Sturmian bounds for H₆⁵⁺ as a piece of the simple cubic lattice

Nuclei 1–6, each of charge 1, are fixed at (0,0,0), (0,1,0), (1,0,0), (1,1,0), (1,1,1) and (1,1,2), in units of 1.2. An electron in ℝ³, at distances r₁, …, r₆ from them, has H = −½Δ − 1/r₁ − … − 1/r₆ in atomic units. We enclose its ground energy E.

Bounds are rounded outwards (lower ones down, upper ones up), and the ratios Mv/v up for E's lower bound and down for its upper one. Gaps and percentages of −E come from the printed bounds.

The point group Cs makes the sites within {2,3} equivalent. The table gives the distances Rᵢⱼ, the potential of the other charges Zⱼ, and ⟨H⟩ (rounded up) in each nucleus's own 1s orbital. Distances, overlaps and matrices are shown rounded, but used unrounded.
site | to 1 | to 2 | to 3 | to 4 | to 5 | to 6 | Σ Zⱼ/Rᵢⱼ | 1s energy
1 | 0 | 1.2 | 1.2 | 1.70 | 2.08 | 2.94 | 3.08 | −3.16
2 | 1.2 | 0 | 1.70 | 1.2 | 1.70 | 2.68 | 3.22 | −3.27
4 | 1.70 | 1.2 | 1.2 | 0 | 1.2 | 2.4 | 3.51 | −3.44
5 | 2.08 | 1.70 | 1.70 | 1.2 | 0 | 1.2 | 3.33 | −3.36
6 | 2.94 | 2.68 | 2.68 | 2.4 | 1.2 | 0 | 2.34 | −2.64
Site 4 gives E ≤ −3.44, and merging all 6 units of charge gives E ≥ −18.

In the inner product of −½Δ + k²/2, k/rᵢ = Σₙ Pᵢₙ/n, where Pᵢₙ projects on the n² Sturmians of shell n about site i (hydrogen orbitals, all with exponent k). So H ≥ −k²/2 exactly when K = Σ ZᵢPᵢₙ/n is at most k (Birman–Schwinger). Past shell N, replacing 1/n by 1/(N+1) raises K and gives a lower bound on E, while replacing it by 0 gives an upper bound. As Σₙ Pᵢₙ = 1, either leaves a finite matrix.

For N = 1, K ≤ 3 + ½Σ ZᵢPᵢ₁, and that sum's nonzero eigenvalues are those of Mᵢⱼ = S(Rᵢⱼ)Zⱼ, with the overlap S(R) = (1+kR)e^(−kR). For a positive v, the top one lies between the least and greatest (Mv)ᵢ/vᵢ (Collatz–Wielandt). At k = 3.65, S(1.2) = 0.067, S(1.70) = 0.015, S(2.08) = 0.0044, S(2.4) = 0.0015, S(2.68) = 0.00060 and the rest are under 0.0005. Here are M, with its columns summed over equivalent sites, and a v:
M | 1 | 2,3 | 4 | 5 | 6 | v | Mv/v
1 | 1 | 0.135 | 0.015 | 0.004 | <0.001 | 1 | 1.155
2 | 0.067 | 1.015 | 0.067 | 0.015 | 0.001 | 1 | 1.165
4 | 0.015 | 0.135 | 1 | 0.067 | 0.002 | 1 | 1.219
5 | 0.004 | 0.029 | 0.067 | 1 | 0.067 | 1 | 1.169
6 | <0.001 | 0.001 | 0.002 | 0.067 | 1 | 1 | 1.071
So K ≤ 3 + 1.219/2 ≤ 3.65, and E ≥ −6.66125.
For the upper bound, K ≥ Σ ZᵢPᵢ₁. At k = 1.95, S(1.2) = 0.322, S(1.70) = 0.157, S(2.08) = 0.088, S(2.4) = 0.053, S(2.68) = 0.033 and S(2.94) = 0.022. Here are M, with its columns summed over equivalent sites, and a v:
M | 1 | 2,3 | 4 | 5 | 6 | v | Mv/v
1 | 1 | 0.643 | 0.157 | 0.088 | 0.022 | 8 | 2.019
2 | 0.322 | 1.157 | 0.322 | 0.157 | 0.033 | 9 | 1.955
4 | 0.157 | 0.643 | 1 | 0.322 | 0.053 | 10 | 1.983
5 | 0.088 | 0.315 | 0.322 | 1 | 0.322 | 8 | 2.005
6 | 0.022 | 0.067 | 0.053 | 0.322 | 1 | 4 | 1.968
So K reaches 1.955 ≥ 1.95, and E ≤ −1.90125.

More shells, with k tuned, give these bounds in interval arithmetic. Only functions invariant under Cs are needed, as the ground state is positive.
N | functions | tail 6/(N+1) | lower | upper | gap/(−E) | time
1 | 5 | 3 | −6.45 | −1.93 | 108% | 40 ms
2 | 21 | 2 | −4.61 | −3.06 | 37% | 50 ms
3 | 54 | 3/2 | −4.31 | −3.77 | 13% | 50 ms
4 | 110 | 6/5 | −4.23 | −4.03 | 4.8% | 80 ms
6 | 315 | 6/7 | −4.202 | −4.169 | 0.79% | 0.2 s
8 | 684 | 2/3 | −4.196 | −4.184 | 0.29% | 0.8 s
11 | 1650 | 1/2 | −4.1934 | −4.1884 | 0.12% | 4.9 s
From N = 6 to 11 the gap falls like N^−3.1. The upper bound passes site 4's −3.44 by N = 3. An uncertified Ritz calculation in 294 Gaussians gives −4.1915.

A cut only misprices the weight beyond it. Here, uncertified, are the N = 11 trial state's weights ⟨Pᵢₙ⟩ in percent, the Gaussians' ⟨1/rᵢ⟩ = −∂E/∂Zᵢ, and the same derivative of the N = 2 lower bound.
site | n=1 | 2 | 3 | 4 | 5 | 6 | n>6 | ⟨1/rᵢ⟩ | at N=2
1 | 14.8 | 32.7 | 34.3 | 13.3 | 2.3 | 1.0 | 1.6 | 0.853 | 1.12
2 | 21.0 | 38.6 | 30.8 | 6.9 | 1.0 | 0.6 | 1.1 | 0.963 | 1.20
4 | 33.9 | 43.0 | 19.0 | 2.1 | 1.1 | 0.3 | 0.6 | 1.14 | 1.37
5 | 18.1 | 32.0 | 33.6 | 12.8 | 1.5 | 0.7 | 1.3 | 0.895 | 1.04
6 | 1.1 | 5.9 | 18.4 | 30.9 | 26.9 | 10.5 | 6.3 | 0.470 | 0.767
So ⟨−½Δ⟩ ≈ −4.192 + 0.853 + 2×0.963 + 1.14 + 0.895 + 0.470 ≈ 1.1. Cutting only some sites from 8 shells to 2 drops the lower bound from −4.196 to −4.388 for {6} (4.6% of −E), −4.246 for {2,3} (1.2%), −4.238 for {1} (1.0%), −4.233 for {5} (0.88%) and −4.208 for {4} (0.29%).

Changing the charge of {4}, at N = 8:
charge | E
0.25 | [−3.444, −3.432]
0.5 | [−3.675, −3.663]
0.75 | [−3.924, −3.912]
1 | [−4.196, −4.184]
1.25 | [−4.500, −4.483]
1.5 | [−4.842, −4.819]
E is concave in it, with slope −⟨1/r₄⟩. So the chords from 1 to 0.75 and 1.25 prove 1.0 ≤ ⟨1/r₄⟩ ≤ 1.27.